Γ₈⊗(e + t₂) Jahn–Teller model with anharmonicity: third level of a sector

An electronic quartet is coupled to five degenerate vibrations aᵢ through Hermitian 4×4 matrices with ΓᵢΓₖ + ΓₖΓᵢ = 2δᵢₖ. Their number of quanta, N = Σaᵢ†aᵢ, has no cut-off, and in units of one quantum
H = N + 0.05N(N − 1) + 1.5ΣᵢΓᵢ(aᵢ + aᵢ†).
Enclose the third-lowest eigenvalue E among the states that H connects to a state with no quanta.

Bounds are rounded outwards (lower ones down, upper ones up). Gaps come from the printed numbers.

With A = ΣΓᵢaᵢ, anticommutation gives AA† + A†A = 2N + 5. So repeated A† generates a chain from N = 0, along which A†A takes the values 0, 5, 2, 7, 4, …. In this chain d(n) = ⟨n|H|n⟩ and β(n) = ⟨n−1|H|n⟩², counting sites from 0.
d(2j) = 2j + 0.05(2j)(2j−1) = 0.2j² + 1.9j, β(2j) = 2.25(2j).
d(2j+1) = (2j+1) + 0.05(2j+1)(2j) = 0.2j² + 2.1j + 1, β(2j+1) = 2.25(2j+5).
Thus d = 0, 1, 2.1, 3.3, 4.6, 6, 7.5, 9.1, … and β = 0, 11.25, 4.5, 15.75, 9, 20.25, 13.5, 24.75, ….

For any weight q > 0, a link can lower the energy by at most qψ(n)² + (β/q)ψ(n−1)², by a completed square. So H ≥ diag R, with R(n) = d(n) − q(n) − β(n+1)/q(n+1) and q(0) = 0. For the tail, q(2j) = 0.75(2j) and q(2j+1) = 0.5(2j+5) give
R(2j) = 0.2j² + 1.9j − 0.75(2j) − 4.5 = 0.2j² + 0.4j − 4.5,
R(2j+1) = 0.2j² + 2.1j + 1 − 0.5(2j+5) − 3 = 0.2j² + 1.1j − 4.5.
Beyond site 12, R(n) ≥ R(14) = 8.1 ≥ x = −0.11, so there the pivots of H − x, eliminated inwards by p(n) = d(n) − x − β(n+1)/p(n+1), are at least q(n). From q(13) = 8.5, rounding down:
p(12): 18.71 − 38.25/8.5 → 14.21
p(11): 16.61 − 27/14.21 → 14.709
p(10): 14.61 − 33.75/14.709 → 12.315
p(9): 12.71 − 22.5/12.315 → 10.882
p(8): 10.91 − 29.25/10.882 → 8.222
p(7): 9.21 − 18/8.222 → 7.02
p(6): 7.61 − 24.75/7.02 → 4.084
p(5): 6.11 − 13.5/4.084 → 2.804
p(4): 4.71 − 20.25/2.804 → −2.512
p(3): 3.41 + 9/2.512 → 6.992
p(2): 2.21 − 15.75/6.992 → −0.043
p(1): 1.11 + 4.5/0.043 → 105.761
p(0): 0.11 − 11.25/105.761 → 0.003
With two negative pivots, Sylvester's law of inertia allows at most two levels below x, so E ≥ −0.11.

Cutting the chain after site 12 can only raise each level (Ritz). At x = −0.108, rounding up:
p(12): 18.708 → 18.708
p(11): 16.608 − 27/18.708 → 15.165
p(10): 14.608 − 33.75/15.165 → 12.383
p(9): 12.708 − 22.5/12.383 → 10.891
p(8): 10.908 − 29.25/10.891 → 8.223
p(7): 9.208 − 18/8.223 → 7.02
p(6): 7.608 − 24.75/7.02 → 4.083
p(5): 6.108 − 13.5/4.083 → 2.802
p(4): 4.708 − 20.25/2.802 → −2.518
p(3): 3.408 + 9/2.518 → 6.983
p(2): 2.208 − 15.75/6.983 → −0.047
p(1): 1.108 + 4.5/0.047 → 96.853
p(0): 0.108 − 11.25/96.853 → −0.008
Three are negative, so E < −0.108.

Likewise, with more digits and enough sites to converge, for levels 1 to 4:
level | uncoupled | lower | upper
1 | 0 | −3.6585 | −3.6584
2 | 1 | −2.0447 | −2.0446
3 | 2.1 | −0.1093 | −0.1092
4 | 3.3 | 2.1415 | 2.1416
Levels 1 and 2 stay at least 1.61 apart.

Levels 2 to 4 have the mean spacing D ≈ 2.09. Each row is a separate certificate, whose pivots keep more digits than the worked ones.
last site kept | lower (pivots) | upper (chain cut there) | gap/D | time
2 | −3.20 (tail) | 4.91 | 3.9 | 3 ms
4 | −1.50 (tail) | 2.93 | 2.1 | 3 ms
6 | −0.36 | 0.40 | 0.36 | 3 ms
9 | −0.119 | −0.099 | 0.0096 | 4 ms
12 | −0.109300 | −0.109234 | 3.2e-5 | 4 ms
15 | −0.109257854 | −0.109257832 | 1.1e-8 | 4 ms
(tail): set by the least R further out.

The uncertified eigenvector's largest weights are 24% on site 5, 20% on site 2 and 19% on site 6, with ⟨N⟩ ≈ 4.26.